An SU(N) antiferromagnet on a graph of eight sites and nine bonds

Each site has one of N colours A, B, …, and Pᵢⱼ swaps two sites. Enclose the lowest eigenvalue E₀ of
  (a) H = P₁₂ + P₂₃ + 3P₂₄ + P₃₅ + 4P₄₅ + 3P₄₆ + 4P₅₇ + 4P₆₇ + 3P₇₈, with N = 3
  (b) H = 4P₁₂ + P₂₃ + 3P₂₄ + P₃₅ + P₄₅ + 4P₄₆ + P₅₇ + 3P₆₇ + 4P₇₈, with N = 3
  (c) H = 4P₁₂ + 4P₂₃ + 3P₂₄ + P₃₅ + 3P₄₅ + P₄₆ + 3P₅₇ + 4P₆₇ + 4P₇₈, with N = 3
  (d) H = P₁₂ + 4P₂₃ + 4P₂₄ + P₃₅ + 4P₄₅ + P₄₆ + 4P₅₇ + 4P₆₇ + P₇₈, with N = 4

Bounds are rounded outwards (lower ones down, upper ones up). Percentages come from the rounded numbers as printed.

(a) Each swap is ±1, so E₀ ≥ −24. A group of sites is classified by Young diagrams of at most N rows, written by their row lengths. The sum of the swaps of a new site with the group equals the content of the new box, its column minus its row (Jucys and Murphy). Too few colours forbid the lowest contents. The swaps of two new sites with a group add up to their two contents minus their own swap, which must be 1 if their boxes share a row and −1 if they share a column. Split H into the left sides of
  P₂₃ + P₂₄ + P₃₅ + P₄₅ ≥ −2: adding 2 and 5 to {3, 4} gives at least 1 − 2 − 1 from (1, 1), −1 + 0 − 1 from (2)
  P₄₅ + P₄₆ + P₅₇ + P₆₇ ≥ −2: adding 4 and 7 to {5, 6} gives at least 1 − 2 − 1 from (1, 1), −1 + 0 − 1 from (2)
  2(P₂₄ + P₄₅ + P₄₆) ≥ −4: site 4's box has content at least 1 − N = −2
  3(P₅₇ + P₆₇ + P₇₈) ≥ −6: site 7's box has content at least −2
  P₁₂ ≥ −1
The shared terms add up: 1 + 2 = 3 for P₂₄, P₄₆; 1 + 1 + 2 = 4 for P₄₅; 1 + 3 = 4 for P₅₇, P₆₇. So E₀ ≥ −15.

For an upper bound, take the antisymmetric states of colours A on site 1; ABC on sites 2, 4 and 5; B on site 3; ABC on sites 6, 7 and 8. A swap is −1 within a group, and between groups its mean is the chance that the two colours agree. So ⟨H⟩ = 1/3 + 1/3 + 3·(−1) + 1/3 + 4·(−1) + 3·(1/3) + 4·(1/3) + 4·(−1) + 3·(−1) = −32/3 ≤ −10.6666.

Hence −15 ≤ E₀ ≤ −10.6666, a gap of 23% of the trial energy's depth below the spectrum's mean (at 8). Numerically (uncertified) E₀ ≈ −13.1625, so the upper bound has 58% of the slack.

(b) Each swap is ±1, so E₀ ≥ −22. Split H into the left sides of
  P₁₂ + P₂₃ + P₂₄ ≥ −2: site 2's box has content at least −2
  P₂₄ + P₄₅ + P₄₆ ≥ −2: site 4's box has content at least −2
  P₅₇ + P₆₇ + P₇₈ ≥ −2: site 7's box has content at least −2
  3P₁₂ + P₂₄ + P₃₅ + 3P₄₆ + 2P₆₇ + 3P₇₈ ≥ −13
Here 3 + 1 = 4 for P₁₂, P₄₆, P₇₈; 1 + 1 + 1 = 3 for P₂₄; 2 + 1 = 3 for P₆₇. So E₀ ≥ −19.

For an upper bound, take the antisymmetric states of colours ABC on sites 1, 2 and 4; AB on sites 3 and 5; ABC on sites 6, 7 and 8. So ⟨H⟩ = 4·(−1) + 1/3 + 3·(−1) − 1 + 1/3 + 4·(1/3) + 1/3 + 3·(−1) + 4·(−1) = −38/3 ≤ −12.6666.

Hence −19 ≤ E₀ ≤ −12.6666, a gap of 32% of the trial energy's depth below the spectrum's mean (at 22/3). Numerically E₀ ≈ −15.0802, so the lower bound has 62% of the slack.

(c) Each swap is ±1, so E₀ ≥ −27. Split H into the left sides of
  P₂₃ + P₂₄ + P₃₅ + P₄₅ ≥ −2: adding 2 and 5 to {3, 4} gives at least 1 − 2 − 1 from (1, 1), −1 + 0 − 1 from (2)
  2(P₁₂ + P₂₃ + P₂₄) ≥ −4: site 2's box has content at least −2
  P₄₅ + P₄₆ + P₅₇ + P₆₇ ≥ −2: adding 4 and 7 to {5, 6} gives at least 1 − 2 − 1 from (1, 1), −1 + 0 − 1 from (2)
  2(P₅₇ + P₆₇ + P₇₈) ≥ −4: site 7's box has content at least −2
  2P₁₂ + P₂₃ + P₄₅ + P₆₇ + 2P₇₈ ≥ −7
Here 2 + 2 = 4 for P₁₂, P₇₈; 1 + 1 + 2 = 4 for P₂₃, P₆₇; 1 + 1 + 1 = 3 for P₄₅; 1 + 2 = 3 for P₂₄, P₅₇. So E₀ ≥ −19.

For an upper bound, take the antisymmetric states of colours ABC on sites 1, 2 and 3; BC on sites 4 and 5; ABC on sites 6, 7 and 8. So ⟨H⟩ = 4·(−1) + 4·(−1) + 3·(1/3) + 1/3 + 3·(−1) + 1/3 + 3·(1/3) + 4·(−1) + 4·(−1) = −49/3 ≤ −16.3333.

Hence −19 ≤ E₀ ≤ −16.3333, a gap of 11% of the trial energy's depth below the spectrum's mean (at 9). Numerically E₀ ≈ −17.7354, so the upper bound has 53% of the slack.

(d) Each swap is ±1, so E₀ ≥ −24. Split H into the left sides of
  P₂₃ + P₂₄ + P₃₅ + P₄₅ ≥ −4: adding 2 and 5 to {3, 4} gives at least −2 − 3 + 1 from (1, 1), −1 + 0 − 1 from (2)
  P₄₅ + P₄₆ + P₅₇ + P₆₇ ≥ −4: adding 4 and 7 to {5, 6} gives at least −2 − 3 + 1 from (1, 1), −1 + 0 − 1 from (2)
  P₁₂ + 3P₂₃ + 3P₂₄ + 2P₄₅ + 3P₅₇ + 3P₆₇ + P₇₈ ≥ −16
Here 3 + 1 = 4 for P₂₃, P₂₄, P₅₇, P₆₇; 2 + 1 + 1 = 4 for P₄₅. So E₀ ≥ −24.

For an upper bound, take the antisymmetric states of colours ABCD on sites 1, 2, 3 and 4; ABCD on sites 5, 6, 7 and 8. So ⟨H⟩ = −1 + 4·(−1) + 4·(−1) + 1/4 + 4·(1/4) + 1/4 + 4·(−1) + 4·(−1) − 1 = −33/2 = −16.5.

Hence −24 ≤ E₀ ≤ −16.5, a gap of 33% of the trial energy's depth below the spectrum's mean (at 6).